Frustrating spins 1/2 on an 11-site fragment of the kagome lattice

All 11 sites have spin s = 1/2. H = Σ J Sᵢ·Sⱼ over 14 bonds:
J = 2 on 2–3, 2–6, 6–9, 8–9
J = −1 on 1–3, 3–4, 5–7, 7–8, 8–10, 10–11
J = x on 1–4, 3–6, 6–8, 7–10
As x rises from 0, bound the first point x* at which the ground state's total spin changes.

Bounds are rounded outwards (lower ones down, upper ones up), and the intercepts and slopes of the states' lines are rounded up. Percentages come from the printed bounds.

Write H = A + xB. For x ≤ 0, Lieb–Mattis applies to the sublattices {1,3…8,10,11} and {2,9}, of spins 9×1/2 = 9/2 and 2×1/2 = 1, so S = 7/2. Let E be the lowest energy with S = 7/2, and F that of the other 5 sectors. Certified diagonalization (<0.1 s) gives, at x = 0:
S | multiplets | energy ≥ | slope ⟨B⟩ ≤
1/2 | 132 | −4.681 | 0.417
3/2 | 165 | −4.823 | 0.877
5/2 | 110 | −4.936 | 0.908
7/2 | 44 | −5.036 | 0.939
9/2 | 10 | −3.067 | 0.744
11/2 | 1 | 0.499 | 1.001

Split B into solvable pieces, with S(…) summing spins:
  S₆·S(3,8) ≥ −(1/2)×(1 + 1) = −1
  S₁·S₄ ≥ −(1/2)×(1/2 + 1) = −0.75
  S₇·S₁₀ ≥ −(1/2)×(1/2 + 1) = −0.75
So B ≥ −1 − 0.75 − 0.75 = −2.5. By Weyl, F ≥ −4.936 − 2.5x while E's state at x = 0 gives E ≤ −5.035 + 0.939x, so x* ≥ 0.099/3.439 ≥ 0.0287.

E and F are concave, so they lie above their chords and below their states' lines ⟨A⟩ + x⟨B⟩. The spin holds while one of E's lines is under F's chords, and has changed once one of F's lines is under E's chords. A coarse scan first finds the spin changed at x = 0.5, so start there.
x = 0.5: E ≥ −4.57 with line −5.031 + 0.925x, and F ≥ −4.814 (S = 3/2) with line −4.493 − 0.64x.
  −5.035 + 0.939x minus F's chord is −0.099 at 0 and 0.2485 at 0.5, so x* ≥ 0.5×0.099/0.3475 ≥ 0.14.
  −4.493 − 0.64x minus E's chord is 0.543 at 0 and −0.243 at 0.5, so x* ≤ 0.5×0.543/0.786 ≤ 0.35.
x = 0.2: E ≥ −4.849 with line −5.034 + 0.934x, and F ≥ −4.784 (S = 5/2) with line −4.883 + 0.501x.
  [0, 0.2] is safe: at worst, at 0.2, −4.847 < −4.784.
  −5.034 + 0.934x minus F's chord is −0.0632 at 0.2 and 0.247 at 0.5, so x* ≥ 0.2 + 0.3×0.0632/0.3102 ≥ 0.261.
  −4.493 − 0.64x minus E's chord is 0.228 at 0.2 and −0.243 at 0.5, so x* ≤ 0.2 + 0.3×0.228/0.471 ≤ 0.346.
x = 0.3: E ≥ −4.756 with line −5.034 + 0.931x, and F ≥ −4.737 (S = 5/2) with line −4.87 + 0.448x.
  [0.2, 0.3] is safe: at worst, at 0.3, −4.754 < −4.737.
  −5.034 + 0.931x minus F's chord is −0.0177 at 0.3 and 0.2455 at 0.5, so x* ≥ 0.3 + 0.2×0.0177/0.2632 ≥ 0.313.
  −4.87 + 0.448x minus E's chord is 0.0204 at 0.3 and −0.076 at 0.5, so x* ≤ 0.3 + 0.2×0.0204/0.0964 ≤ 0.343.
x = 0.35: E ≥ −4.7086 with line −5.0338 + 0.9296x, and F ≥ −4.7285 (S = 5/2) with line −4.702 − 0.0754x.
  −5.0338 + 0.9296x minus F's chord is −0.01792 at 0.3 and 0.02006 at 0.35, so x* ≥ 0.3 + 0.05×0.01792/0.03798 ≥ 0.3235.
  −4.702 − 0.0754x minus E's chord is 0.03138 at 0.3 and −0.01979 at 0.35, so x* ≤ 0.3 + 0.05×0.03138/0.05117 ≤ 0.3307.
x = 0.327: E ≥ −4.7299 with line −5.034 + 0.9303x, and F ≥ −4.7268 (S = 5/2) with line −4.7022 − 0.0747x.
  [0.3, 0.327] is safe: at worst, at 0.327, −4.729 < −4.727.
  −5.0338 + 0.9296x minus F's chord is −0.0030208 at 0.327 and 0.02006 at 0.35, so x* ≥ 0.327 + 0.023×0.0030208/0.0230808 ≥ 0.3300.
  −4.702 − 0.0754x minus E's chord is 0.0032442 at 0.327 and −0.01979 at 0.35, so x* ≤ 0.327 + 0.023×0.0032442/0.0230342 ≤ 0.3303.

So 0.3300 ≤ x* ≤ 0.3303. The width is 0.091% of the lower end, and Weyl's bound reached 8.7% of that end. To first order in x, S = 1/2 would cross at (−4.681 + 5.036)/(0.939 − 0.417) ≈ 0.680. Classical spins start to cant near 0.500. Further diagonalization finds a ground state with S = 5/2 at x = 0.331; S = 3/2 at x = 0.5; S = 1/2 at x = 1, 1.5, 2, 3, 5 and 10.